Delsarte–Yudin and Cohn–Woo three-point bounds for 20 particles on the sphere S⁸ with the logarithmic repulsion −ln r

N = 20 classical particles lie on the unit sphere in ℝ⁹, and r is the chord between two. The energy E sums −ln r over all 190 pairs, and E₀ is its minimum.

Bounds are rounded outwards (lower ones down, upper ones up). The percentages that pairs and triples leave or close come from the printed bounds.

With t = x·y = 1 − r²/2, a pair has f(t) = −½ ln(2 − 2t). The zonal polynomials of S⁸ are P₁ = t, P₂ = (9t² − 1)/8, P₃ = (11t³ − 3t)/8, P₄ = (143t⁴ − 66t² + 3)/80, … By the addition theorem, each structure factor S_k = 1 + (1/10) Σ_pairs P_k(t) is a sum of squares. For h = Σ c_k P_k,
E = 200 c₀ − 10 h(1) + Σ_pairs (f − h) + 10 Σ_(k≥1) c_k S_k,
so E₀ ≥ 200 c₀ − 10 h(1) if h ≤ f and c₁, c₂, … ≥ 0.

Where should h touch f? The uniform moments are ⟨t^j⟩ = 0, 1/9, 0, 1/33, … If S₁ to S_m vanished, a particle's 19 partners would have Σ t^j = 20⟨t^j⟩ − 1 = −1, 11/9, −1, −13/33, … up to j = m. Rule m, the Gauss or Radau quadrature for these sums, puts w partners at each root t of a polynomial. As f's derivatives are nonnegative, its Hermite interpolant there is an h ≤ f. Each has c_k ≥ 0, and proves E₀ ≥ 10 Σ w f. The last column is the rule's own 1 + Σ w P_(m+1)(t), which no real configuration can make negative. All entries are calculated from the unrounded t and w.
m | polynomial | t (w) | f(t) | lower bound | S_(m+1)
1 | 19t + 1 | −1/19 (19) | −0.3722 | −70.73 | −1.3
2 | (t + 1)(81t − 1) | −1 (1.22), 0.012 (17.78) | −0.6931, −0.3404 | −68.972 | −0.30
3 | 45t² + 36t − 1 | −0.827 (1.77), 0.027 (17.23) | −0.6479, −0.3330 | −68.8333 | 2.2
At m = 4, the rule has a root outside (−1, 1). Rule 3 has S₅ = 0.77, S₆ = 0.88, S₇ = 0.92, S₈ = 1.1, S₉ = 1.1, and nothing negative up to k = 16, so by duality those degrees add nothing.

For an explicit h of degree 3, round the nodes to −0.8, −0.8, 0, 0 (doubled where h is tangent). Calculated unrounded and shown to 6 decimals, f's divided differences are
order 0: −0.640467, −0.640467, −0.346574, −0.346574
order 1: 0.277778, 0.367367, 0.5
order 2: 0.111986, 0.165792
order 3: 0.067257
h = −0.640467 + 0.277778(t + 0.8) + 0.111986(t + 0.8)² + 0.067257(t + 0.8)²t
= −0.346574 + 0.5t + 0.219597t² + 0.067257t³
= −0.322174 + 0.518343 P₁ + 0.195198 P₂ + 0.048914 P₃.
Here f − h = (t + 0.8)²t² f⁽⁴⁾(ξ)/24 ≥ 0, h(1) = 0.440281 and E₀ ≥ −68.838.

Could real particles follow rule 3? Call its shells A, B. The polynomials ℓ_a = Σ ℓ_ak P_k that are 1 on shell a and 0 on the others are 0.0315 − 1.1713 P₁, 0.9685 + 1.1713 P₁. Sums of their products would be uniform averages, so a pair in shell c, at t, would carry 20 Σ ℓ_ak ℓ_bk P_k(t)/n_k − ℓ_a(1)δ_bc − ℓ_b(1)δ_ac triangles with the other sides a and b, where n_k = 1, 9 counts harmonics. The table uses the unrounded t and ℓ.
ab on c | Gram determinant | count
AA on A | −2.182 | −0.221
AB on A | −0.331 | 0.991
BB on A | 0.314 | 16.24
AA on B | −0.331 | 0.102
AB on B | 0.314 | 1.668
BB on B | 0.998 | 14.563
The count is negative for AA on A. The count is positive, although a negative determinant forbids the triangle, for AB on A and AA on B. About one particle, each of its B partners would see others at azimuthal cosines −0.828 (×1.668), 0.026 (×14.563), so (from the unrounded values) their structure factors on S⁷ would start 0, 0, 0.08, 2.17, 0.83, 0.78.

For three distinct particles x, y, z let u = x·y, v = x·z, p = y·z − uv and q = (1 − u²)(1 − v²). The zonal polynomials of the azimuths about x become Q₀ = 1, Q₁ = p, Q₂ = (8p² − q)/7, Q₃ = (10p³ − 3pq)/7, Q₄ = (40p⁴ − 20p²q + q²)/21, Q₅ = (56p⁵ − 40p³q + 5pq²)/21, … Averaged over triples, M_k[i, j] = 18⟨u^i v^j Q_k⟩ + ⟨u^(i+j) (1 − u²)^k⟩ is positive semidefinite, by the same addition theorem, and the Gram determinant requires q ≥ p². A semidefinite program adds this up to total degree D, and interval arithmetic verifies its bound.
D | moments | nearest shells t (w) with w > 0.06, uncertified | lower bound | seconds
6 | 22 | −1 (0.6), −0.66 (1.3), 0.02 (16.9), 0.3 (0.2) | −68.8046 | 0.2
8 | 40 | −1 (0.5), −0.86 (0.9), −0.07 (9), 0.09 (8.6), 0.41 (0.1) | −68.76050 | 0.5
10 | 66 | −1 (0.8), −0.81 (0.3), −0.32 (0.4), −0.06 (10.6), 0.12 (6.8) | −68.756144 | 1.3
12 | 101 | −1 (1), −0.11 (9), 0.11 (9) | −68.75570469 | 4.1

The best of 1000 numerical descents has, numerically, the same distances around every particle. Its pairs lie at t = −1 (×10), −1/9 (×90), 1/9 (×90), where f = −0.6931, −0.3993, −0.2877. Its verified energy gives −68.75570469 ≤ E₀ ≤ −68.75570465. Random positions average −59.543, so the correlation energy (the amount that the upper bound saves) is 9.213. Pairs alone leave 0.84% of the correlation energy. Triples close 37.0% of that at D = 6, 93.8% at D = 8, 99.4% at D = 10 and over 99.9% at D = 12, leaving under 10⁻⁵%.

At D = 8 the gain over pairs (uncertified) falls to 94% without q ≥ p², 70% without M₀, 32% without M₁ and 56% without M₂. It stays above 95% without any one of M₃ and M₄. At D = 12, no pair's slack can exceed the gap, so interval bounds on it show that a ground state has every r in [1.135, 1.138], [1.329, 1.337], [1.487, 1.494], [1.88, 1.884] or [1.999, 2].